Enclosing the natural occupation numbers of 3-chloropyrrole

3-Chloropyrrole, C₄H₄ClN, is the planar ring NH–CH–C(Cl)–CH–CH, numbered 1 to 5 in that order, with Cl6 on C3. The ring atoms lie on a circle in the yz plane, with z pointing from its centre to N1 and numbers increasing from +z towards +y, and outside bonds are radial. It has N1–C2 = 1.37, C2–C3 = 1.39, C3–C4 = 1.42, C4–C5 = 1.39, C5–N1 = 1.37, C3–Cl6 = 1.73, N–H = 1.01 and C–H = 1.09 Å. Ĥ is the Coulomb Hamiltonian of 8 π electrons (44 more are frozen) in 6 orbitals: π₁² π₂² π₃² π₄² of Hartree–Fock (RHF) in cc-pVDZ, and the 2 virtual π combinations closest to the STO-3G space. Its rounded integrals define a finite-basis problem, not the continuum one. Energies are in mEh, with totals counted from E(RHF) = −667.744 Eh. The Fock levels are π₁ −586 (42% on N1), π₂ −483 (75% on Cl6), π₃ −347 (39% on C4), π₄ −302 (37% on C2), π₅ 273 (33% on C2) and π₆ 347 (38% on C4). Percentages are uncertified weights of orbitals on atoms and, below, of vectors in excitations i → a of the RHF determinant (only the largest are listed).

ψ is the lowest of 105 ¹A′ states (in Cs), and n₁ ≥ … ≥ n₆ are the eigenvalues of its spin-summed one-electron density matrix. Given sharp floors L under its energy and β under the next level, bound them from the energies E and occupations of trial states φ: the normalized Møller–Plesset wavefunctions through a given order. Bounds are rounded outwards. Widths are taken from the printed bounds; other table entries, intermediate steps and diagnostics use unrounded values.

As an exception, sums of occupations come from their rounded bounds. The margin (±) from Weyl's inequality is rounded up.

The second ¹A′ level (43% π₃ → π₅), rounded down, is β = 264. A verified Cholesky factorization of Ĥ − β plus a rank-one term proves that only ψ lies below it (this step needs the whole matrix, and is not timed below). A converged Temple bound gives L ≈ −47.2624. By Eckart, the angle between φ and ψ has sin²θ ≤ (E − L)/(β − L). Half of any orbital's occupation is a probability, sin²α, and no measurement separates two states by more than their angle, so α moves by at most θ. By min–max this holds for each n_k.

Order 2 lies 1.6582 above L, so θ ≤ arcsin √(1.6582/311.262) ≈ 0.07306. Its n₅ = 0.0459 has α = 0.1520, so ψ's lies between 2 sin²(0.1520 − θ) and 2 sin²(0.1520 + θ), in [0.012, 0.100]. Its n₄ = 1.9575 has α = 1.4245, so ψ's lies between 2 sin²(1.4245 − θ) and 2 sin²(1.4245 + θ), in [1.905, 1.990]. Weyl's inequality with the trace distance gives only n₅ = 0.0459 ± 0.146, which does not even prove it positive. The last column divides by the uncertified true n₅ = 0.0658.
φ | dimension | ms to find φ | E − L | θ ≤ | true θ (uncertified) | n₄ of φ | of ψ | n₅ of φ | of ψ | width/n₅
RHF | 1 | <0.1 | 47.3 | 0.401 | 0.24 | 2 | [1.696, 2] | 0 | [0, 0.304] | 4.6
order 1 | 45 | 0.4 | 8.04 | 0.162 | 0.10 | 1.9778 | [1.860, 2] | 0.0248 | [0, 0.146] | 2.2
order 2 | 105 | 0.5 | 1.66 | 0.0731 | 0.048 | 1.9575 | [1.905, 1.990] | 0.0459 | [0.012, 0.100] | 1.3
order 3 | 105 | 0.6 | 0.363 | 0.0342 | 0.023 | 1.9467 | [1.922, 1.967] | 0.0568 | [0.036, 0.082] | 0.70
order 4 | 105 | 0.7 | 0.0817 | 0.0163 | 0.011 | 1.9417 | [1.930, 1.953] | 0.0619 | [0.051, 0.074] | 0.35
order 6 | 105 | 0.8 | 0.00416 | 0.00366 | 0.0025 | 1.9384 | [1.9358, 1.9410] | 0.0652 | [0.0625, 0.0678] | 0.081
order 8 | 105 | 0.9 | 0.000187 | 0.000776 | 0.00053 | 1.9378 | [1.9372, 1.9384] | 0.0657 | [0.0651, 0.0663] | 0.018

With order 8's θ ≤ 0.000776:
occupation | φ's natural orbital | in φ | α | in ψ
n₁ | 81% π₂ | 1.99984 | 1.56189 | [1.999812, 1.999868]
n₂ | 75% π₁ | 1.98834 | 1.49437 | [1.98810, 1.98858]
n₃ | 76% π₃ | 1.95928 | 1.42761 | [1.95883, 1.95972]
n₄ | 95% π₄ | 1.93783 | 1.39356 | [1.9372, 1.9384]
n₅ | 100% π₅ | 0.06573 | 0.18230 | [0.0651, 0.0663]
n₆ | 100% π₆ | 0.04898 | 0.15713 | [0.04849, 0.04946]

The weak occupations, from n₅ on, add up to [0.1135, 0.1158], while 8 less the others gives [0.1134, 0.1161]. Between 0.02 and 1.98, a common rule for choosing active orbitals, lie n₃ to n₆, and provably no others. Lowering L by 0.1 would widen n₅ to [0.053, 0.080], by 1 to [0.031, 0.113] and by 10 to [0, 0.248].